8 to 79 fermions held together by a Gaussian well in two dimensions

N identical fermions move in the two-dimensional continuum at zero total momentum, with H = Σpᵢ²/2m + Σv(rᵢⱼ) over all pairs and v(r) = −20 exp(−r²). Units are ħ = m = 1. They have four spin states. Bound the bottom E of the spectrum when these hold 2 + 2 + 2 + 2, 5 + 5 + 5 + 4, 10 + 10 + 10 + 9 or 20 + 20 + 20 + 19 particles.

Bounds are rounded outwards (lower ones down, upper ones up), with each boson energy in the summary rounded up. Gaps come from the printed numbers.

Pairs. At zero total momentum H is the sum over pairs of ap² + v with a = 2/N (Hall–Post), so an even pair is above that operator's lowest even level, and an odd pair above its lowest odd one (0 if there is none). Even pairs outnumber odd ones by at most Σ(column − row) over the Young diagram whose columns are the spin populations.
Stars. H is also half the sum, over each choice of a central particle, of the others moving independently around it in ap² + v with a = 1/(N − 1) (Lévy-Leblond). They must fill its levels by Pauli's rule. Let Fₙ be the sum of the lowest n states; labels such as 1p count the levels within a partial wave. A spin state with n particles then contributes [(N − n)Fₙ + nFₙ₋₁]/2.
Upper bounds come from determinants of oscillator orbitals, the lowest being exp(−r²/2s), filled in the order x, y, xx, xy, …. With Q quanta, their internal kinetic energy is (Q + (N − 1))/2s, and their potential energy is a sum of Talmi integrals Iₖ, the means of v in the densities r²ᵏ exp(−r²/2s). As v is concave in r², any tangent α + λr² lies above it, and that solvable problem bounds E from the same side (envelope theory).

N = 2 + 2 + 2 + 2. At a = 1/4 the even and odd levels are at least −15.79 and −11.84. The diagram gives 8, so at least 10 of the 28 pairs are odd, and E ≥ 18 × (−15.79) + 10 × (−11.84) ≥ −402.7. At a = 1/7 the lowest states are at or above −16.77 (1s) and −13.68 (1p ×2), so E ≥ 12 F₂ + 4 F₁ = 12 × (−30.45) + 4 × (−16.77) ≥ −432.5. The determinant has Q = 4 and ⟨H⟩ = 5.5/s + (33/2)I₀ + 7I₁ + (9/2)I₂. At s = 0.067, I₀, I₁, … ≈ −17.64, −15.55, −13.71, so ⟨H⟩ ≈ 82.1 − 461.6 and E ≤ −379.5. The tangent at r = 0.44 has α ≈ −19.67 and λ ≈ 16.48, so E ≤ 28α + 11√(16λ) ≤ −372.1.

N = 5 + 5 + 5 + 4. At a = 2/19 the even and odd levels are at least −17.21 and −14.52. The diagram gives −9, so at least 90 of the 171 pairs are odd, and E ≥ 81 × (−17.21) + 90 × (−14.52) ≥ −2701. At a = 1/18 the lowest states are at or above −17.95 (1s), −15.96 (1p ×2), −14.08 (2s) and −14.02 (1d ×2), so E ≥ 21 F₅ + 15 F₄ + 2 F₃ = 21 × (−77.97) + 15 × (−63.95) + 2 × (−49.87) ≥ −2697. The determinant has Q = 22 and ⟨H⟩ = 20/s + (117/2)I₀ + (131/2)I₁ + (53/4)I₂ + 18I₃ + (63/4)I₄. At s = 0.0425, I₀, I₁, … ≈ −18.43, −16.99, −15.66, −14.43, −13.30, so ⟨H⟩ ≈ 471 − 2868 and E ≤ −2397. The tangent at r = 0.42 has α ≈ −19.7231 and λ ≈ 16.7657, so E ≤ 171α + 40√(38λ) ≤ −2363.

N = 10 + 10 + 10 + 9. At a = 2/39 the even and odd levels are at least −18.03 and −16.11. The diagram gives −114, so on average at least 427.5 of the 741 pairs are odd, and E ≥ 313.5 × (−18.03) + 427.5 × (−16.11) ≥ −12540. At a = 1/38 the lowest states are at or above −18.58 (1s), −17.18 (1p ×2), −15.84 (2s), −15.81 (1d ×2), −14.52 (2p ×2) and −14.47 (1f ×2), so E ≥ 43.5 F₁₀ + 30 F₉ + 4.5 F₈ = 43.5 × (−158.38) + 30 × (−143.91) + 4.5 × (−129.44) ≥ −11790. The determinant has Q = 77 and ⟨H⟩ = 57.5/s + ⟨V⟩. At s = 0.0293, ⟨H⟩ ≈ 1962.5 − 12548.6 and E ≤ −10586. The tangent at r = 0.409 has α ≈ −19.75 and λ ≈ 16.92, so E ≤ 741α + 115√(78λ) ≤ −10456.

N = 20 + 20 + 20 + 19. At a = 2/79 the even and odd levels are at least −18.61 and −17.24. The diagram gives −624, so on average at least 1852.5 of the 3081 pairs are odd, and E ≥ 1228.5 × (−18.61) + 1852.5 × (−17.24) ≥ −54800. At a = 1/78 the lowest states are at or above −19.01 (1s), −18.02 (1p ×2), −17.06 (2s), −17.04 (1d ×2), −16.11 (2p ×2), −16.08 (1f ×2), −15.19 (3s), −15.18 (2d ×2), −15.14 (1g ×2), −14.28 (3p ×2), −14.26 (2f ×2) and −14.20 (1h ×2), so E ≥ 88.5 F₂₀ + 60 F₁₉ + 9.5 F₁₈ = 88.5 × (−317.68) + 60 × (−303.48) + 9.5 × (−289.22) ≥ −49072. The determinant has Q = 255 and ⟨H⟩ = 166.5/s + ⟨V⟩. At s = 0.0206, ⟨H⟩ ≈ 8083 − 52244 and E ≤ −44161. The tangent at r = 0.407 has α ≈ −19.7541 and λ ≈ 16.9469, so E ≤ 3081α + 333√(158λ) ≤ −43631.

Summary. The first bound puts every pair in the even level. The gap is between the best lower bound and the upper one, relative to the size of the lower bound.
N | no Pauli rule | parity | stars | upper bound | gap
2 + 2 + 2 + 2 | −442.2 | −402.7 | −432.5 | −379.5 | 5.8% (parity)
5 + 5 + 5 + 4 | −2943 | −2701 | −2697 | −2397 | 11% (stars)
10 + 10 + 10 + 9 | −13361 | −12540 | −11790 | −10586 | 10% (stars)
20 + 20 + 20 + 19 | −57338 | −54800 | −49072 | −44161 | 10% (stars)
Subtracting the energy of a Gaussian state of as many bosons proves that antisymmetry costs at least −402.7 + 441.7 = 39.0 for N = 8, −2697 + 2941 = 244 for N = 19, −11790 + 13357 = 1567 for N = 39 and −49072 + 57313 = 8241 for N = 79.